Testing a trial state with one node for a sum of exponentials

(a) A particle in three dimensions has H = −∇² + V with V = −20e^(−r) + 2e^(−2r) (ħ²/2m = 1). E₀ < E₁ < … are its levels among s states. On u = rψ, with u(0) = 0, H acts as −u″ + Vu. Put z = 1 − e^(−r) ∈ (0, 1), so that z′ = 1 − z and V = −18 + 16z + 2z². The state u = (z − 9/16)φ with φ = z e^(−r) has as many nodes as the eigenfunction of E₁, and mean energy C. Prove or refute the claim E₁ ≤ C.
(b) As in (a), with V = −60e^(−r) + 2e^(−2r) (which becomes −58 + 56z + 2z²), u = (z − 2/5)φ in place of (z − 9/16)φ and φ = z e^(−2r).

Bounds are rounded outwards (lower ones down, upper ones up), and C is rounded towards E₁. Gaps and percentages come from the rounded numbers as printed.

(a) The variational principle covers the trial state only if it is orthogonal to the exact lowest state. Here u′/φ = −9/(16z) + 25/8 − 3z. Averaging over the normalized φ², ⟨zⁿ⁺¹⟩/⟨zⁿ⟩ = (n + 3)/(n + 5), so ⟨1/z²⟩ = 6, ⟨1/z⟩ = 2, ⟨z⟩ = 3/5, ⟨z²⟩ = 2/5, ⟨z³⟩ = 2/7 and ⟨z⁴⟩ = 3/14. Then
  norm = ⟨81/256 − 9z/8 + z²⟩ = 81/256 − 27/40 + 2/5 = 53/1280
  kinetic = ⟨81/(256z²) − 225/(64z) + 841/64 − 75z/4 + 9z²⟩ = 243/128 − 225/32 + 841/64 − 45/4 + 18/5 = 229/640
  potential = ⟨−729/128 + 405z/16 − 4527z²/128 + 55z³/4 + 2z⁴⟩ = −729/128 + 243/16 − 4527/320 + 55/14 + 3/7 = −1333/4480
so C = (229/640 − 1333/4480)/(53/1280) = 540/371 > 1.45.

Let ξ = P exp(−∫W dr) have one node. States that vanish at ξ's node form a subspace of codimension one, on which Barta's argument works on each side, so E₁ ≥ inf U with U = Hξ/ξ = V + W′ − W² + (2WP′ − P″)/P. W is chosen to cancel the pole, and primes mean d/dr. Take P = z − 3/5 and W = −249/(250z) − 2/5 + 13z/5. Then
  2WP′ − P″ = −249/(125z) + 274/125 + 5z − 26z²/5 = (83/(25z) + 47/25 − 26z/5)(z − 3/5)
  V + W′ − W² = 249/(62500z²) − 2241/(1250z) − 6488/625 + 387z/25 − 119z²/25
  U = 249/(62500z²) + 1909/(1250z) − 5313/625 + 257z/25 − 119z²/25
  z²(U + 38/25) = 249/62500 + 1909z/1250 − 4363z²/625 + 257z³/25 − 119z⁴/25 = z(z − 11/20)²(1261/250 − 119z/25) + 139z/100000 + 3z²/400 + 249/62500 ≥ 0
so E₁ ≥ −38/25 = −1.52.

A second Ritz value is always an upper bound. Take φ = z e^(−r/2) and the orthogonal χ = (z − 3/4)φ. Matrix elements are taken as (g, Hh) = ∫(g′h′ + Vgh). Averaging over the normalized φ², ⟨zⁿ⁺¹⟩/⟨zⁿ⟩ = (n + 3)/(n + 4), so ⟨1/z²⟩ = 3, ⟨1/z⟩ = 3/2, ⟨z⟩ = 3/4, ⟨z²⟩ = 3/5, ⟨z³⟩ = 1/2 and ⟨z⁴⟩ = 3/7. Then
  (φ, Hφ) = ⟨1/z² − 3/z − 63/4 + 16z + 2z²⟩ = 3 − 9/2 − 63/4 + 12 + 6/5 = −81/20
  (φ, Hχ) = ⟨−3/(4z²) + 17/(4z) + 101/16 − 105z/4 + 29z²/2 + 2z³⟩ = −9/4 + 51/8 + 101/16 − 315/16 + 87/10 + 1 = 9/20
  (χ, Hχ) = ⟨9/(16z²) − 75/(16z) + 217/64 + 163z/8 − 277z²/8 + 13z³ + 2z⁴⟩ = 27/16 − 225/32 + 217/64 + 489/32 − 831/40 + 13/2 + 6/7 = −201/2240
  ‖χ‖² = ⟨9/16 − 3z/2 + z²⟩ = 9/16 − 9/8 + 3/5 = 3/80
The Ritz values solve (E + 81/20)(E + 67/28) = 27/5, so E₀ ≤ −451/140 − √((29/35)² + 27/5) < −5.68 and E₁ ≤ −451/140 + √((29/35)² + 27/5) < −0.75. That is less than C, so the claim is true here.

So −1.52 ≤ E₁ ≤ −0.75, a gap of 16% of the spacing E₁ − E₀ (4.82). Numerically (uncertified) E₁ ≈ −1.282. On the same scale the lower bound misses it by 4.9%, and the upper by 11%.

(b) Here u′/φ = −2/(5z) + 16/5 − 4z. Averaging over the normalized φ², ⟨zⁿ⁺¹⟩/⟨zⁿ⟩ = (n + 3)/(n + 7), so ⟨1/z²⟩ = 15, ⟨1/z⟩ = 3, ⟨z⟩ = 3/7, ⟨z²⟩ = 3/14, ⟨z³⟩ = 5/42 and ⟨z⁴⟩ = 1/14. Then
  norm = ⟨4/25 − 4z/5 + z²⟩ = 4/25 − 12/35 + 3/14 = 11/350
  kinetic = ⟨4/(25z²) − 64/(25z) + 336/25 − 128z/5 + 16z²⟩ = 12/5 − 192/25 + 336/25 − 384/35 + 24/7 = 108/175
  potential = ⟨−232/25 + 1384z/25 − 2562z²/25 + 272z³/5 + 2z⁴⟩ = −232/25 + 4152/175 − 549/25 + 136/21 + 1/7 = −94/105
so C = (108/175 − 94/105)/(11/350) = −292/33 > −8.9.

Take P = z − 2/5 and W = 49z/10 − 123/(125z). Then
  2WP′ − P″ = −246/(125z) + 371/125 + 44z/5 − 49z²/5 = (123/(25z) + 122/25 − 49z/5)(z − 2/5)
  V + W′ − W² = 246/(15625z²) − 123/(125z) − 54321/1250 + 511z/10 − 2201z²/100
  U = 246/(15625z²) + 492/(125z) − 48221/1250 + 413z/10 − 2201z²/100
  z²(U + 398/25) = 246/15625 + 492z/125 − 28321z²/1250 + 413z³/10 − 2201z⁴/100 = z(z − 2/5)²(47157/2000 − 2201z/100) + (227/2000)z(z − 6/5)² + 246/15625 ≥ 0
so E₁ ≥ −398/25 > −16.0.

Take φ = z e^(−3r/2) and the orthogonal χ = (z − 1/2)φ. Averaging over the normalized φ², ⟨zⁿ⁺¹⟩/⟨zⁿ⟩ = (n + 3)/(n + 6), so ⟨1/z²⟩ = 10, ⟨1/z⟩ = 5/2, ⟨z⟩ = 1/2, ⟨z²⟩ = 2/7, ⟨z³⟩ = 5/28 and ⟨z⁴⟩ = 5/42. Then
  (φ, Hφ) = ⟨1/z² − 5/z − 207/4 + 56z + 2z²⟩ = 10 − 25/2 − 207/4 + 28 + 4/7 = −719/28
  (φ, Hχ) = ⟨−1/(2z²) + 9/(2z) + 139/8 − 309z/4 + 55z² + 2z³⟩ = −5 + 45/4 + 139/8 − 309/8 + 110/7 + 5/14 = 15/14
  (χ, Hχ) = ⟨1/(4z²) − 13/(4z) − 7/16 + 197z/4 − 405z²/4 + 54z³ + 2z⁴⟩ = 5/2 − 65/8 − 7/16 + 197/8 − 405/14 + 135/14 + 5/21 = −163/336
  ‖χ‖² = ⟨1/4 − z + z²⟩ = 1/4 − 1/2 + 2/7 = 1/28
The Ritz values solve (E + 719/28)(E + 163/12) = 225/7, so E₀ ≤ −1649/84 − √((127/21)² + 225/7) < −27.9 and E₁ ≤ −1649/84 + √((127/21)² + 225/7) < −11.3. That is less than C, so the claim is true here.

So −16.0 ≤ E₁ ≤ −11.3, a gap of 31% of the spacing E₁ − E₀ (15.1). Numerically (uncertified) E₁ ≈ −13.86. On the same scale the lower bound misses it by 14%, and the upper by 17%.